Lower bounds from smaller clusters, for charges (+2, −1, −2, +3, −2) of masses (5, 3, 3, 1, 1) in a plane

Five point charges move in a continuous plane, with H = Σ pᵢ²/2mᵢ + Σᵢ<ⱼ qᵢqⱼ/rᵢⱼ and ħ = 1. Particles 1 to 5 have charges +2, −1, −2, +3, −2 and masses 5, 3, 3, 1, 1. E is the bottom of the spectrum, at zero total momentum. Labels such as 12 name groups of particles. Bound E by splitting H.

Bounds are rounded outwards (lower ones down, upper ones up). Gaps, and percentages of them, come from the printed numbers.

If H is split into pieces, E is at least the sum of their ground energies. An attraction −g/r with kinetic energy νk²/2, where the momentum k is conjugate to the separation, has the ground energy −2g²/ν. An isolated pair has ν = 1/mᵢ + 1/mⱼ:
attracting pairs | g | ν | energy alone
12 | 2 | 8/15 | −15
13 | 4 | 8/15 | −60
15 | 4 | 1.2 | −80/3
24 | 3 | 4/3 | −13.5
34 | 6 | 4/3 | −54
45 | 6 | 2 | −36

Drop the repulsions (14, 23, 25, 35) and divide each particle's kinetic energy equally among its attractions. Rounded down, the pairs get ν₁₂ = ν₁₃ = 7/30; ν₁₅ = 17/30; ν₂₄ = ν₃₄ = 0.5; ν₄₅ = 5/6, so E ≥ −2[4/(7/30) + 16/(7/30) + 16/(17/30) + 9/0.5 + 36/0.5 + 36/(5/6)] ≥ −494.30. Better, particle 1 gives 0.2 to 12, 0.73 to 13 and 0.07 to 15; 2 gives 0.57 to 12 and 0.43 to 24; 3 gives 0.94 to 13 and 0.06 to 34; 4 gives 0.2 to 24, 0.67 to 34 and 0.13 to 45; 5 gives 0.44 to 15 and 0.56 to 45. Then ν₁₂ = 0.23; ν₁₃ = 0.4593; ν₁₅ = 0.454; ν₂₄ = 0.3433; ν₃₄ = ν₄₅ = 0.69, and E ≥ −2[4/0.23 + 16/0.4593 + 16/0.454 + 9/0.3433 + 2 × 36/0.69] ≥ −436.07.

At zero total momentum p₁ can be eliminated, and any combination Σcₙpₙ with cⱼ − cᵢ = 1 (and c₁ = 0) is conjugate to the separation of i and j. A semidefinite program picks
k₁₂ = p₂ + 0.189p₃ + 0.31p₄ + 0.218p₅, ν₁₂ = 0.311
k₁₃ = 0.361p₂ + p₃ + 0.569p₄ + 0.361p₅, ν₁₃ = 0.451
k₁₅ = 0.169p₂ + 0.146p₃ + 0.294p₄ + p₅, ν₁₅ = 0.709
k₂₄ = −0.469p₂ + 0.074p₃ + 0.531p₄ + 0.11p₅, ν₂₄ = 0.567
k₃₄ = 0.118p₂ − 0.222p₃ + 0.778p₄ + 0.187p₅, ν₃₄ = 0.945
k₄₅ = −0.057p₂ − 0.067p₃ − 0.438p₄ + 0.562p₅, ν₄₅ = 1.192
To three decimals, Σνk² is 0.532p₂² + 0.532p₃² + 1.198p₄² + 1.199p₅² + 0.398p₂·p₃ + 0.399p₂·p₄ + 0.4p₂·p₅ + 0.399p₃·p₄ + 0.399p₃·p₅ + 0.399p₄·p₅, and twice the kinetic energy is 0.533p₂² + 0.533p₃² + 1.2p₄² + 1.2p₅² + 0.4p₂·p₃ + 0.4p₂·p₄ + 0.4p₂·p₅ + 0.4p₃·p₄ + 0.4p₃·p₅ + 0.4p₄·p₅. Unrounded, the latter minus the former is positive semidefinite. So E ≥ −2[4/0.311 + 16/0.451 + 16/0.709 + 9/0.567 + 36/0.945 + 36/1.192] ≥ −310.16.

A triple can also keep part of a repulsion. Each takes a positive part of the kinetic form, which fixes its three ν (rounded here, with their shares of the isolated values; the rest of each is spent in triples that lack that pair). Its energy is at least inf (hφ)/φ for its Hamiltonian h and any φ > 0 (Barta). Here log φ is a polynomial of 255 terms in compactified distances, and Bernstein expansions verify the infimum. With optimized shares:
123: potential −1.1/r₁₂ − 0.68/r₁₃ + 1.06/r₂₃, with ν₁₂ = 0.20902 (39%), ν₁₃ = 0.08920 (17%), ν₂₃ = 0.06582 (9.9%). Its pair 12 alone would have −11.58, and the triple is above −11.769.
125: potential −0.4/r₁₂ − 0.44/r₁₅ + 0.52/r₂₅, with ν₁₂ = 0.07780 (15%), ν₁₅ = 0.09181 (7.7%), ν₂₅ = 0.04024 (3.0%). Its pair 15 alone would have −4.217, and the triple is above −4.326.
135: potential −0.96/r₁₃ − 1.76/r₁₅ + 1.6/r₃₅, with ν₁₃ = 0.1248 (23%), ν₁₅ = 0.3725 (31%), ν₃₅ = 0.1329 (10%). Its pair 15 alone would have −16.63, and the triple is above −16.922.
124: potential −0.5/r₁₂ − 0.75/r₂₄ + 0.6/r₁₄, with ν₁₂ = 0.1285 (24%), ν₂₄ = 0.2234 (17%), ν₁₄ = 0.0226 (1.9%). Its pair 24 alone would have −5.036, and the triple is above −5.861.
134: potential −2.36/r₁₃ − 3.6/r₃₄ + 3.66/r₁₄, with ν₁₃ = 0.3024 (57%), ν₃₄ = 0.6489 (49%), ν₁₄ = 0.1960 (16%). Its pair 34 alone would have −39.94, and the triple is above −40.582.
234: potential −1.14/r₂₄ − 0.72/r₃₄ + 0.94/r₂₃, with ν₂₄ = 0.3221 (24%), ν₃₄ = 0.1718 (13%), ν₂₃ = 0.0416 (6.2%). Its pair 24 alone would have −8.070, and the triple is above −8.831.
245: potential −1.11/r₂₄ − 1.2/r₄₅ + 1.48/r₂₅, with ν₂₄ = 0.2774 (21%), ν₄₅ = 0.3086 (15%), ν₂₅ = 0.0493 (3.7%). Its pair 45 alone would have −9.332, and the triple is above −9.623.
345: potential −1.68/r₃₄ − 2.76/r₄₅ + 2.4/r₃₅, with ν₃₄ = 0.3680 (28%), ν₄₅ = 0.7496 (37%), ν₃₅ = 0.1265 (9.5%). Its pair 45 alone would have −20.32, and the triple is above −21.484, by a smaller φ of 107 terms.
145: potential −1.8/r₁₅ − 2.04/r₄₅ + 1.74/r₁₄, with ν₁₅ = 0.5302 (44%), ν₄₅ = 0.6408 (32%), ν₁₄ = 0.0365 (3.0%). Its pair 45 alone would have −12.99, and the triple is above −18.536, by a smaller φ of 71 terms.
So E ≥ −11.769 − 4.326 − 16.922 − 5.861 − 40.582 − 8.831 − 9.623 − 21.484 − 18.536 ≥ −137.94.

From above, 300 correlated Gaussians give E ≤ −104.80, in ball arithmetic. Relative to that energy:
pieces | E ≥ | gap | seconds
pairs, equal shares | −494.30 | 372% | –
pairs, tuned shares | −436.07 | 316% | –
pairs, mixed momenta | −310.16 | 196% | 0.07
triples | −137.94 | 32% | 760
Thus −137.94 ≤ E ≤ −104.80, from the row for triples. Triples close 84% of the gap that pairs leave.

The rest is uncertified. The triples' own trial energies add up to −134.18, so up to about 11% of their gap comes from bounding them, and the rest from the splitting. With the repulsions dropped, the best triples would give about −296. In the Gaussian state the repulsion is 43.2 (14), 14.0 (23), 11.5 (25) and 27.6 (35), or 47% of the pairs' gap of 205.36. Each triple's mean in that state exceeds its bound. The last column is the loss, relative to |E|, of the best splitting without that triple and its copies.
triple | mean | excess, over all copies | loss without it
123 | −9.759 | 2.010 | 2.0%
125 | −2.148 | 2.178 | under 0.5%
135 | −13.874 | 3.048 | 3.5%
124 | −3.352 | 2.509 | 0.65%
134 | −36.510 | 4.072 | 20%
234 | −4.981 | 3.850 | 1.6%
245 | −6.130 | 3.493 | 2.4%
345 | −15.371 | 6.113 | 10%
145 | −12.684 | 5.852 | 4.6%

The relaxations' optimal ⟨1/r⟩, beside the Gaussian state's:
pairs | coupling | pairs' optimum | triples' optimum | Gaussians
12 | −2 | 25.7 | 13 | 8.60
13 | −4 | 35.5 | 21 | 25.4
14 | +6 | dropped | 5.7 | 7.20
15 | −4 | 22.6 | 12 | 8.43
23 | +2 | dropped | 5.7 | 7.01
24 | −3 | 21.2 | 11 | 7.97
25 | +2 | dropped | 4.3 | 5.73
34 | −6 | 25.4 | 14 | 10.6
35 | +4 | dropped | 5.3 | 6.90
45 | −6 | 20.1 | 11 | 11.0